Building the Kantorovich potential of three electrons on 9 sites of a body-centred cubic lattice

A finite lattice model has three electrons, at most one per site. With coordinates in units of 1/√3, the sites are A (1,3,0), B (0,2,1), C (2,2,1), D (1,1,2), E (3,3,2), F (0,0,3), G (0,2,3), H (1,3,4), J (0,2,5). The Coulomb pair energy 100/r is rounded to w = 100, 87, 61, 52, 50, 43, 40, 39, 33 at squared distances r² = 1, 4/3, 8/3, 11/3, 4, 16/3, 19/3, 20/3, 9. The mean occupations are ρ = A 0.5, B 0.1, C 0.5, D 0.1, E 0.4, F 0.4, G 0.2, H 0.6, J 0.2. A plan is a mixture of configurations (lists of occupied sites) with these means, and V is the least mean repulsion of any plan. No quantum state with these occupations has less.

The pair energies are
    B   C   D   E   F   G   H   J
A 100 100  61  61  40  52  43  33
B      87 100  52  61  87  52  43
C         100 100  50  61  52  39
D              61 100 100  61  52
E                  40  52  61  40
F                      87  52  61
G                         100  87
H                             100

Given any potential u on the sites, call a configuration's repulsion minus its sum of u its net energy. If c is the lowest of the 84 net energies, averaging gives V ≥ c + Σ u_i ρ_i. Start from u = 0. The lowest configurations are AEJ, AFJ, so V ≥ c = 61 + 33 + 40 = 134.

If every lowest configuration has at most k electrons in a set S, but ρ(S) > k, raising u on S by δ gains δ(ρ(S) − k), until a fuller configuration ties. Each step scans many sets for an S with a large gain. It lists the configurations that are lowest, then one that ties with them soonest and its present net energy.
1. S = CDEGH has ρ = 1.8 but gets at most 1 from AEJ, AFJ. DEJ has 2 there, at 153, so δ = 19. Now u = (0, 0, 19, 19, 19, 0, 19, 19, 0), c = 115, V ≥ 149.2.
2. S = ABCDG has ρ = 1.4 but gets at most 1 from AEJ, DEJ, EFH. ADH has 2 there, at 165 − 19 − 19 = 127, so δ = 12. Now u = (12, 12, 31, 31, 19, 0, 31, 19, 0), c = 103, V ≥ 154.
3. S = ABC has ρ = 1.1 but gets at most 1 from ADH, ADJ, AEG, AEJ, DEJ. BCJ has 2 there, at 169 − 12 − 31 = 126, so δ = 23. Now u = (35, 35, 54, 31, 19, 0, 31, 19, 0), c = 80, V ≥ 156.3.
4. S = CEH has ρ = 1.5 but gets at most 1 from ADH, ADJ, AEG, AEJ, BCJ. CFH has 2 there, at 154 − 54 − 19 = 81, so δ = 1. Now u = (35, 35, 55, 31, 20, 0, 31, 20, 0), c = 79, V ≥ 156.8.
5. S = ABCEH has ρ = 2.1 but gets 2 from ADH, AEG, AEJ, BCJ, CFH. BCH has 3 there, at 191 − 35 − 55 − 20 = 81, so δ = 2. Now u = (37, 37, 57, 31, 22, 0, 31, 22, 0), c = 75, V ≥ 157.

The lowest configurations can now be mixed into ρ, and such a plan attains the bound:
probability | configuration | repulsion | sum of u
0.4 | CFH | 50 + 52 + 52 = 154 | 79
0.2 | AEG | 61 + 52 + 52 = 165 | 90
0.2 | AEJ | 61 + 33 + 40 = 134 | 59
0.1 | ADH | 61 + 43 + 61 = 165 | 90
0.1 | BCH | 87 + 52 + 52 = 191 | 116
Hence V = 0.4·154 + 0.2·165 + 0.2·134 + 0.1·165 + 0.1·191 = 157, which is 87.18 below the mean field, Σ_{i<j} w_ij ρ_i ρ_j = 244.18. Relative to that 87.18, the gap was 26% initially, 8.9% after step 1, 0.80% after step 3 and 0.23% after step 4.

Since c doesn't depend on ρ, the same u is a tangent bound for every other density:
charge moved | tangent bound | exact | an optimal plan
0.2 from A to H | 157 − 0.2·15 = 154 | 163.7 | 0.4 CFH + 0.1 ADH + 0.1 AEH + 0.1 AEJ + 0.1 BEH + 0.1 CGH + 0.1 EGJ
0.2 from H to J | 157 − 0.2·22 = 152.6 | 152.9 | 0.4 CFH + 0.2 AEG + 0.2 AEJ + 0.1 ADJ + 0.1 BCJ
0.4 from H to E | 157 + 0.4·0 = 157 | 168.7 | 0.3 AEF + 0.2 CEJ + 0.1 ADE + 0.1 AEG + 0.1 BCH + 0.1 CEG + 0.1 CFH
0.6 from H to B | 157 + 0.6·15 = 166 | 185.9 | 0.3 BCF + 0.2 AEG + 0.2 BCJ + 0.1 ABE + 0.1 ABF + 0.1 ADE